Moment hierarchy for the transverse-field Ising ferromagnet on a six-coordinated tetragonal net, J = (−1, −1, −1), h = 4

Spins 1/2 with Pauli matrices X, Y, Z sit on an infinite six-coordinated tetragonal net. Its 3D cell has four sites (A1 to A4), and A4(0,0,−1) is A4 shifted by (0,0,−1) cells. Each cell's twelve bonds form three symmetry classes:
class 1, J₁ = −1: A1–A2, A1–A3, A2–A4(0,0,−1), A3–A4 (making chains)
class 2, J₂ = −1: A1–A4(0,−1,0), A1–A4(0,−1,−1), A2–A3(1,0,0), A2–A3(1,0,−1) (making chains)
class 3, J₃ = −1: A1–A1(0,0,1), A2–A2(0,0,1), A3–A3(0,0,1), A4–A4(0,0,1) (making chains)
H = Σ J ZᵢZⱼ − h Σ Xᵢ counts each bond once, with h = 4. Bound the ground-state energy per site, e.

Bounds and proved ranges are rounded outwards (lower ends down, upper ends up). Gaps and percentages come from the printed numbers.

Let z₁, z₂, z₃ be the means of ⟨ZZ⟩ over each class and x that of ⟨X⟩ over the sites. Then e = −z₁ − z₂ − z₃ − 4x. A site's X term anticommutes with its half of its bonds, of norm 3. Their squares add, so e ≥ −√(4² + 3²) ≥ −5.0000.

Any state bounds e from above. These repeat a unit along the given cell vectors, perhaps with commuting or disjoint gates on top, so that interval arithmetic can evaluate them on the infinite lattice.
optimized unit | repeated by | e ≤
four unentangled spins | (1,0,0) (0,1,0) (0,0,1) | −4.3333
four spins with 12 commuting gates exp(−iθSᶻSᶻ), one a bond, in local axes | (1,0,0) (0,1,0) (0,0,1) | −4.3651
one 16-site cluster | (1,0,0) (0,1,1) (0,0,4) | −4.3536
one 16-site cluster joined by four 4-site gates | (1,0,0) (0,1,1) (0,0,4) | −4.3636

The matrix ⟨P†Q⟩ over any list of operators is positive semidefinite in every state. A ground state averaged over symmetries keeps its energy, so entries can be equated under translations and 8 point operations, and many vanish or coincide by spin symmetries and time reversal. Optimizing over the remaining entries, or moments, is a semidefinite program, whose dual certificate is verified in interval arithmetic. The list is centred on A1, with 1 included, and reach is the sum of an operator's sites' distances from the centre, in bonds. For example, with A1, A2, A4(0,−1,0), A1(0,0,1) as sites 0 to 3, the matrix's real part includes
P \ Q | Z₀ | Z₁ | Z₂ | Z₃ | iY₀
Z₀ | 1 | z₁ | z₂ | z₃ | x
Z₁ | z₁ | 1 | ⟨Z₁Z₂⟩ | ⟨Z₁Z₃⟩ | 0
Z₂ | z₂ | ⟨Z₁Z₂⟩ | 1 | z₂ | 0
Z₃ | z₃ | ⟨Z₁Z₃⟩ | z₂ | 1 | 0
iY₀ | x | 0 | 0 | 0 | 1

rung | operators added (how many) | moments | e ≥ | relative gap to −4.3651 | uncertified z₁, z₂, z₃, x | seconds
1 | X, Y, Z to reach 1 (21); H's own bond strings to reach 1 (6) | 45 | −4.5248 | 3.7% | 0.52, 0.52, 0.52, 0.74 | <0.1
2 | X, Y, Z to reach 2 (75); H's own bond strings to reach 4 (46) | 471 | −4.4322 | 1.5% | 0.52, 0.53, 0.53, 0.71 | 0.2
3 | other Pauli strings on bonds to reach 2 (72) | 1075 | −4.4010 | 0.82% | 0.50, 0.51, 0.51, 0.72 | 0.8
4 | X, Y, Z to reach 4 (399); H's own bond strings to reach 6 (132) | 4458 | −4.3837 | 0.43% | 0.51, 0.51, 0.51, 0.71 | 41

Starting from rung 3's −4.4010, each group of operators is either dropped or extended by one shell, and the extensions' gains were used to choose rung 4:
operators | e ≥ if dropped | next reach (how many) | moments | e ≥ if extended
X, Y, Z | −4.4753 | 3 (189) | 1928 | −4.3878
H's own bond strings | −4.4011 | 5 (104) | 1729 | −4.4008
other Pauli strings on bonds | −4.4322 | not run | – | –
Dropping X, Y, Z costs most, 0.0743 or 207% of that rung's gap. Of the extensions that were run, that of X, Y, Z gains most, 0.0132 or 37% of that rung's gap.

Rung 4 raises the −5.0000 found by hand to −4.3837, with a separate certificate that isn't printed. So −4.3837 ≤ e ≤ −4.3651, which is 0.0318 to 0.0504 below the unentangled state's −4.3333. Quantum Monte Carlo on 768 sites at temperature 1/10 gives an uncertified −4.3687 ± 0.0015. Minimizing and maximizing a mean under rung 3 and e ≤ −4.3651 bounds it too.
symmetry-averaged mean | rung 4, uncertified | best trial state | proved range
z₁ | 0.509 | 0.520 | 0.321 to 0.652
z₂ | 0.514 | 0.523 | 0.333 to 0.654
z₃ | 0.513 | 0.522 | not run
x | 0.712 | 0.700 | 0.603 to 0.839
ZZ on A1–A2(0,0,1) (2 steps) | 0.482 | not run | 0.270 to 0.645
ZZ on A1–A4(0,−1,1) (2 steps) | 0.481 | not run | 0.275 to 0.644
ZZ on A1–A2(0,0,2) (3 steps) | 0.471 | not run | 0.231 to 0.655
ZZ on A1–A4(0,0,1) (3 steps) | 0.470 | not run | not run
ZZ on A1–A1(1,0,1) (4 steps) | 0.465 | not run | not run

At other values of h, rung 3 and a state with commuting gates, its repeating unit and angles chosen afresh for each row, give these bounds, beside the rung's uncertified means:
h | e ≥ | e ≤ | relative gap | z₁ | z₂ | z₃ | x | ZZ on A1–A2(0,0,1)
1 | −3.0838 | −3.0834 | 0.013% | 0.97 | 0.97 | 0.97 | 0.17 | 0.97
2 | −3.3396 | −3.3352 | 0.13% | 0.88 | 0.88 | 0.88 | 0.34 | 0.88
3 | −3.7758 | −3.7596 | 0.43% | 0.73 | 0.73 | 0.73 | 0.53 | 0.72
5 | −5.2144 | −5.1672 | 0.91% | 0.24 | 0.25 | 0.25 | 0.90 | 0.19
6 | −6.1516 | −6.1328 | 0.31% | 0.12 | 0.14 | 0.13 | 0.96 | 0.06
8 | −8.1040 | −8.0985 | 0.068% | 0.07 | 0.08 | 0.08 | 0.98 | 0.02